Bosons at fillings 2/3, 1 and 6 of the lowest Landau level, with V₀ = 1, V₂ = 1 and V₆ = 0.5

Spinless bosons on the infinite plane are confined to the lowest Landau level, with ν particles per flux quantum. A pair with relative angular momentum m costs Vₘ, with V₀ = 1, V₂ = 1 and V₆ = 0.5, and all others zero. We bound e, the least energy per particle, in this projected model.

Bounds are rounded outwards: lower ones down, and upper ones (the trial states' energies) up. Gaps and percentages come from the printed numbers.

The guiding centres Rⱼ have a structure factor s = ⟨|Σⱼ exp(ik·Rⱼ)|²⟩/N ≥ 0, averaged over angles and without the mean density's peak. Write x = k² and [f] = ∫s f exp(−x/2) dx. A particle has on average aₘ = 2ν − 2(−1)ᵐ + [Lₘ] ≥ 0 partners of relative angular momentum m, with Laguerre's Lₘ(x). The statistics make aₘ = 0 for odd m. With U = L₀ + L₂ + 0.5L₆ = 5/2 − 5x + (17/4)x² − (5/3)x³ + (5/16)x⁴ − (1/40)x⁵ + (1/1440)x⁶, e = ½ΣVₘaₘ = 2.5ν − 2.5 + [U]/2. Since s ≥ 0, any W ≤ U has [W] ≤ [U]. A certificate is a W whose moment the constraints bound from below. Interval arithmetic proves each inequality for all x > 0.

ν = 2/3.
W = −0.466L₁ + 0.692L₂ − 0.104L₃ + 0.021L₅ + 0.511L₆ + 0.003L₇ = 0.657 − 3.798x + 8.318x²/2 − 10.431x³/6 + 7.875x⁴/24 − 3.15x⁵/120 + 0.532x⁶/720 − 0.003x⁷/5040 ≤ U

x | 0.5 | 1 | 2 | 2.9 | 4 | 7 | 10 | 13.7
U | 0.8729 | 0.3715 | 0.4111 | 0.4820 | 1.078 | 15.92 | 30.28 | −19.17
W | −0.3999 | −0.4179 | 0.2462 | 0.4817 | 0.8817 | 14.64 | 29.26 | −19.23

So [W] = 3.498 − 1.314ν + 0.692a₂ + 0.511a₆, and e ≥ −5/6 + 1.311 = 1433/3000.

ν = 1.
W = −0.45L₁ + 0.629L₂ − 0.123L₃ + 0.019L₅ + 0.507L₆ + 0.001L₇ = 0.583 − 3.583x + 8.076x²/2 − 10.242x³/6 + 7.735x⁴/24 − 3.082x⁵/120 + 0.514x⁶/720 − 0.001x⁷/5040 ≤ U

x | 0.5 | 1 | 2 | 2.7 | 4 | 7 | 10 | 14.6
U | 0.8729 | 0.3715 | 0.4111 | 0.4668 | 1.078 | 15.92 | 30.28 | −10.95
W | −0.3930 | −0.3717 | 0.2935 | 0.4660 | 0.7388 | 13.85 | 28.04 | −11.03

So [W] = 3.378 − 1.166ν + 0.629a₂ + 0.507a₆, and e ≥ 1.106.

ν = 6.
W = −0.27L₁ + 0.03L₃ − 0.11L₅ + 0.21L₆ = −0.14 − 0.53x + 2.14x²/2 − 3.13x³/6 + 2.6x⁴/24 − 1.15x⁵/120 + 0.21x⁶/720 ≤ U

x | 0.5 | 1 | 2 | 2.7 | 4 | 7 | 10 | 14.8
U | 0.8729 | 0.3715 | 0.4111 | 0.4668 | 1.078 | 15.92 | 30.28 | −4.265
W | −0.1962 | −0.0226 | 0.3520 | 0.4565 | 0.5880 | 3.004 | −3.440 | −6.839

So [W] = 1.12 + 0.28ν + 0.21a₆, and e ≥ 12.5 + 1.4 = 13.9.

From above, a condensate with one vortex in each cell of area 2π has e = νΣU(G²) exp(−G²/2), over all reciprocal vectors. The triangular lattice's first shells, of six each, have G² = 4π/√3 times 1, 3 and 4, where U = 18.02, 6569 and 84590. The table sums all shells, unrounded, and its rectangular lattice is the best of 93 shapes tried. Laughlin's 1/p state has aₘ = 0 for m < p, so its energy is at most the largest that the constraints then allow.

State | ν = 2/3 | ν = 1 | ν = 6
triangular vortex lattice | 4.25 | 6.37 | 38.21
square vortex lattice | 3.22 | 4.82 | 28.91
rectangular vortex lattice, sides 1 : √3.5 | 2.13 | 3.19 | 19.09
domains of Laughlin's 1/2 and a vortex lattice | 2.75 (lattice at ν = 3/4) | 3.96 (lattice at ν = 5/4) | –

Optimized lower bounds follow, first from the pair constraints up to a given m, and last with one group of them left out.

Constraints | ν = 2/3 | ν = 1 | ν = 6 | Time
m ≤ 6 | 0.46 | 1.10 | 14.02 | 0.03 s
m ≤ 7 | 0.48 | 1.10 | 14.02 | 0.03 s
m ≤ 11 | 0.55 | 1.52 | 16.38 | 0.05 s
m ≤ 15 | 0.57 | 1.54 | 16.45 | 0.07 s
m ≤ 19 | 0.60 | 1.57 | 16.48 | 0.08 s
m ≤ 19 without the statistics' zeros | 0 | 0 | 11.95 | –
m ≤ 19 without aₘ ≥ 0 | −0.15 | 0.82 | 15.37 | –

With gaps relative to the best trial energy:
At ν = 2/3, 0.60 ≤ e ≤ 2.13 (72%).
At ν = 1, 1.57 ≤ e ≤ 3.19 (51%).
At ν = 6, 16.48 ≤ e ≤ 19.09 (14%).

The first amplitudes at the relaxations' optima are uncertified, and 0 means under 0.0005.

m | 0 | 2 | 4 | 6
ν = 2/3: aₘ with pair constraints | 1.21 | 0 | 7.46 | 0
in the best trial state | 1.84 | 2.09 | 4.95 | 0.61
ν = 1: aₘ with pair constraints | 3.01 | 0.15 | 8.10 | 0
in the best trial state | 2.77 | 3.14 | 7.42 | 0.91
ν = 6: aₘ with pair constraints | 16.49 | 16.49 | 46.43 | 0
in the best trial state | 16.60 | 18.83 | 44.54 | 5.47